32 + 3 unequal charges on the sphere S³ with the Coulomb repulsion 1/r

35 classical particles lie on the unit sphere in ℝ⁴: 32 of kind A with charge q = 1 and 3 of kind B with charge q = 10. A pair at chord distance r has the energy qq′ times 1/r. Enclose the lowest total energy E₀.

Bounds are rounded outwards (lower ones down, upper ones up). Unless stated otherwise, gaps come from the printed bounds, and shares of the gap are rounded so that they add up.

With t = x·y = 1 − r²/2, two unit charges have f(t) = 1/(2 − 2t)^(1/2). The zonal polynomials of S³ are P₁ = t, P₂ = (4t² − 1)/3, P₃ = 2t³ − t, P₄ = (16t⁴ − 12t² + 1)/5, … By the addition theorem, Σ_ij z_i z_j P_k(t_ij) ≥ 0 for any weights z.

First take z = q. Then any h = Σ c_k P_k ≤ f with c₁, c₂, … ≥ 0 gives E₀ ≥ [3844c₀ − 332h(1)]/2, as Σq = 62 and Σq² = 332. That is the Delsarte–Yudin problem for M = 961/83 ≈ 11.578 equal particles. If their low multipoles vanished, a particle's partners would have Σ t^j = M⟨t^j⟩ − 1, with the uniform average ⟨t^j⟩, that is −1, 1.8946, −1, 0.4473, … The best h of degree m touches f at the nodes t of their Gauss or Radau rule, with weights w, and proves 166 Σ w f. The table uses the unrounded t and w.
m | t (w) | f(t) | lower bound
1 | −0.095 (10.58) | 0.6759 | 1186.8
2 | −1 (1.82), 0.093 (8.76) | 0.5000, 0.7426 | 1230.8
3 | −0.662 (3.66), 0.206 (6.92) | 0.5486, 0.7933 | 1244.3

A single h touches f at the same t for all pairs, whatever their charges. Instead give pairs of the kinds a and b their own h_ab = c_ab + Σ G_k[a, b] P_k ≤ f. If the matrices G_k are positive semidefinite, each multipole term T_k = ½ Σ_ij q_i q_j G_k[a_i, a_j] P_k(t_ij) is nonnegative, and E is a constant plus Σ_pairs qq′(f − h_ab) + Σ T_k. A certificate of degree 4, checked in interval arithmetic, is
h_AA = 0.80304 + 0.5406 P₁ + 0.3776 P₂ + 0.239 P₃ + 0.0989 P₄
h_AB = 0.77257 + 0.4224 P₁ + 0.1991 P₂ + 0.0565 P₃ − 0.004 P₄
h_BB = 0.73827 + 0.3301 P₁ + 0.105 P₂ + 0.0134 P₃ + 0.0002 P₄
The G_k pass an exact positivity test, with determinants 3.0×10⁻⁵, 7.2×10⁻⁶, 1.0×10⁻⁵, 3.8×10⁻⁶. The constant is qq′c_ab for each pair, less ½q² Σ_k G_k[a, a] for each particle:
E₀ ≥ 496 × 0.80304 + 960 × 0.77257 + 300 × 0.73827 − 16 × 1.2561 − 150 × 0.4487 = 1274.05344.

Semidefinite programs give the best certificates. The middle columns are the dual optimum's nearest shell with at least 0.05 partners, as t (partners), and are uncertified.
degree | A around A | A around B | B around B | lower bound | seconds
1 | 0.049 (31) | −0.106 (32) | −0.287 (2) | 1192.1 | 0.08
2 | 0.313 (25.11) | 0.063 (26.46) | −0.263 (2) | 1241.5 | 0.1
4 | 0.608 (13) | 0.177 (22.22) | −0.268 (1.81) | 1274.13 | 0.2
5 | 0.666 (10.04) | 0.24 (18.4) | −0.239 (1.81) | 1279.81 | 0.2
7 | 0.704 (7.87) | 0.276 (16.09) | −0.238 (1.89) | 1282.302 | 0.3
12 | 0.704 (7.52) | 0.281 (17.33) | −0.225 (1.28) | 1282.389 | 0.3
20 | 0.704 (7.52) | 0.281 (17.33) | −0.225 (1.28) | 1282.389 | 0.9

The best of 800 numerical descents has its nearest pairs in these ranges (up to four in a row).
pairs | t (partners) | energy of all such pairs
A around A | 0.78 to 0.56 (7.56), 0.47 to −0.95 (23.44) | 409.423
A around B | 0.37 to 0.12 (17), −0.22 to −0.31 (6.33), −0.38 to −0.44 (4.67), −0.73 to −0.85 (3.67) | 689.136
B around B | −0.18 to −0.19 (1.33), −0.67 (0.67) | 184.504
So 1282.389 ≤ E₀ ≤ 1283.063. Relative to the correlation energy (the 207.5 saved over random positions), the gap is 19% with a single h of degree 3, and with matrices 44% at degree 1, 20% at 2, 4.3% at 4, 1.6% at 5, 0.37% at 7, 0.32% at 12 and 0.32% at 20.

From unrounded values, the last gap comes from f − h on AA pairs (29%), f − h on AB pairs (19%), T₈ (14%), T₆ (12%) and other terms, each no larger (26% in all). In the degree-20 certificate, the top eigenvectors of G₁, G₂, …, times the charges, weight a B 7.48, 4.71, 1.79, −0.56, −1.77, −1.47, 0.36 times as much as an A, against the charge ratio 10.